The spinless Salpeter equation for a particle of mass 1 in the soft-core Coulomb potential

In the continuum in three dimensions (ħ = c = 1), H = √(p² + 1) + V(r), with V = −0.8/√(r² + 0.25). Bound the lowest level E for ℓ = 0, 1 and 2. Gaps are relative to the binding energy below 1.

Bounds are rounded outwards (lower ones down, upper ones up). Gaps and other percentages come from the printed numbers.

Two local substitutes for the root give lower bounds. One is Herbst's inequality, which in the sector ℓ is |p| ≥ C/r with C = 2Γ(ℓ/2 + 1)²/Γ(ℓ/2 + ½)². It's applied after √(p² + 1) ≥ s|p| + √(1 − s²) for any s in [0, 1]. The other uses that the square root is operator monotone: for any φ(r), 1 + p² ≥ M = 1 + φ′ + (2ℓ + 2)φ/r − φ², so H ≥ V + √M if M ≥ 0. From above, the root lies below each tangent (1 + p² + μ²)/(2μ), which gives a Schrödinger operator, and Ritz's method can take it exactly in momentum space. All bounds are proved in interval arithmetic. Brackets show the gap to the best bound on the other side.

For ℓ = 0, where the binding energy is about 0.284 (uncertified):
- With C = 2/π and s = 0.68, V + 0.68C/r ≥ −0.3116, with its minimum at r ≈ 0.70, and the mass adds about 0.7332, so E ≥ 0.421 (104%).
- φ = 0.727r/√(0.25 + r²) gives M = 1 + 2.181/√(0.25 + r²) − 0.528529r²/(0.25 + r²) − 0.727r²/(0.25 + r²)^(3/2) and E ≥ 0.686 (11%), tightest at r ≈ 0.51 and ∞.
- φ = 0.79r/√(0.25 + r²) − 0.11r/(5 + r) gives M = 1 + 2.37/√(0.25 + r²) − 0.33/(5 + r) − 0.6241r²/(0.25 + r²) + 0.1738r²/((5 + r)√(0.25 + r²)) + 0.11r/(5 + r)² − 0.0121r²/(5 + r)² − 0.79r²/(0.25 + r²)^(3/2) and E ≥ 0.7088 (2.7%), tightest at r ≈ 1.0 and 4.3.
- The best φ solves a Klein–Gordon problem: a validated node count shows 1 + p² ≥ max(0.7115 − V, 0)², so E ≥ 0.7115 (1.7%).
- The nonrelativistic tangent μ = 1 adds 1 to the level of p²/2 + V, at most −0.24375, so E ≤ 0.7563 (16%).
- The tangent μ = 1.22 adds about 1.01984 to the level of p²/2.44 + V, at most −0.28093, so E ≤ 0.7390 (9.7%).
- The radial function e^(−0.79r) has ⟨V⟩ ≈ −0.52533 and ⟨p²⟩ = 0.6241, so Jensen's inequality would put its kinetic term below 1.27441. Its momentum density, ∝ p²/(p² + 0.6241)⁴, gives about 1.24219, so E ≤ 0.7169 (1.9%).
- Polynomials of 4, 6 and 8 terms times e^(−1.5r) give E ≤ 0.717129, 0.716439 and 0.716420 (1.8 s).
So 0.7115 ≤ E ≤ 0.716420, a gap of 1.7%. The last Ritz step gained 0.39% of that.

For ℓ = 1, where the binding energy is about 0.0848 (uncertified):
- With C = π/2 and s = 0.49, V + 0.49C/r ≥ −0.00649, with its minimum at r ≈ 3.1, and the mass adds about 0.87172, so E ≥ 0.8652 (59%).
- φ = 10.5/(20 + r) gives M = 1 + 42/(r(20 + r)) − 120.75/(20 + r)² and E ≥ 0.9094 (6.9%), tightest at r ≈ 4.4.
- φ = 9.75/(20 + r) + 0.2r/√(400 + r²) gives M = 1 + 1/√(400 + r²) + 39/(r(20 + r)) − 0.04r²/(400 + r²) − 3.9r/((20 + r)√(400 + r²)) − 104.8125/(20 + r)² − 0.2r²/(400 + r²)^(3/2) and E ≥ 0.9138 (1.7%), tightest at r ≈ 1.2 and 6.2.
- The best φ gives E ≥ 0.91492 (0.36%).
- The nonrelativistic tangent μ = 1 adds 1 to the level of p²/2 + V, at most −0.078207, so E ≤ 0.92180 (8.1%).
- The tangent μ = 1.084 adds about 1.003255 to the level of p²/2.168 + V, at most −0.084483, so E ≤ 0.91878 (4.6%).
- The radial function r e^(−0.45r) has ⟨V⟩ ≈ −0.177333 and ⟨p²⟩ = 0.2025, so Jensen's inequality would put its kinetic term below 1.096586. Its momentum density, ∝ p⁴/(p² + 0.2025)⁶, gives about 1.092819, so E ≤ 0.91549 (0.67%).
- Polynomials of 4, 6 and 8 terms times r e^(−0.6r) give E ≤ 0.9152448, 0.9152254 and 0.9152252 (1.5 s).
So 0.91492 ≤ E ≤ 0.9152252, a gap of 0.36%. The last Ritz step gained under 0.1% of that.

For ℓ = 2, where the binding energy is about 0.0366 (uncertified):
- With C = 8/π and s = 0.32, V + 0.32C/r ≥ 0, with its minimum at r → ∞, and the mass adds about 0.94742, so E ≥ 0.9474 (44%).
- φ = 17/(50 + r) gives M = 1 + 102/(r(50 + r)) − 306/(50 + r)² and E ≥ 0.9616 (5.0%), tightest at r ≈ 11.
- φ = 19/(50 + r) − 0.0276r e^(−0.2r) gives M = 1 − 0.1932e^(−0.2r) + 0.00552r e^(−0.2r) − 0.00076176r²e^(−0.4r) + 114/(r(50 + r)) + 1.0488r e^(−0.2r)/(50 + r) − 380/(50 + r)² and E ≥ 0.96309 (0.89%), tightest at r ≈ 6.8 and 14.
- The best φ gives E ≥ 0.963401 (0.040%).
- The nonrelativistic tangent μ = 1 adds 1 to the level of p²/2 + V, at most −0.0354314, so E ≤ 0.964569 (3.2%).
- The tangent μ = 1.037 adds about 1.0006601 to the level of p²/2.074 + V, at most −0.0367328, so E ≤ 0.963928 (1.4%).
- The radial function r² e^(−0.28r) has ⟨V⟩ ≈ −0.0745217 and ⟨p²⟩ = 0.0784, so Jensen's inequality would put its kinetic term below 1.0384604. Its momentum density, ∝ p⁶/(p² + 0.0784)⁸, gives about 1.0379660, so E ≤ 0.963445 (0.12%).
- Polynomials of 4, 6 and 8 terms times r² e^(−0.4r) give E ≤ 0.96343197, 0.96341582 and 0.96341553 (1.4 s).
So 0.963401 ≤ E ≤ 0.96341553, a gap of 0.040%. The last Ritz step gained 2.0% of that.

The step from ℓ = 0 to ℓ = 1 is therefore between 0.1985 and 0.2038.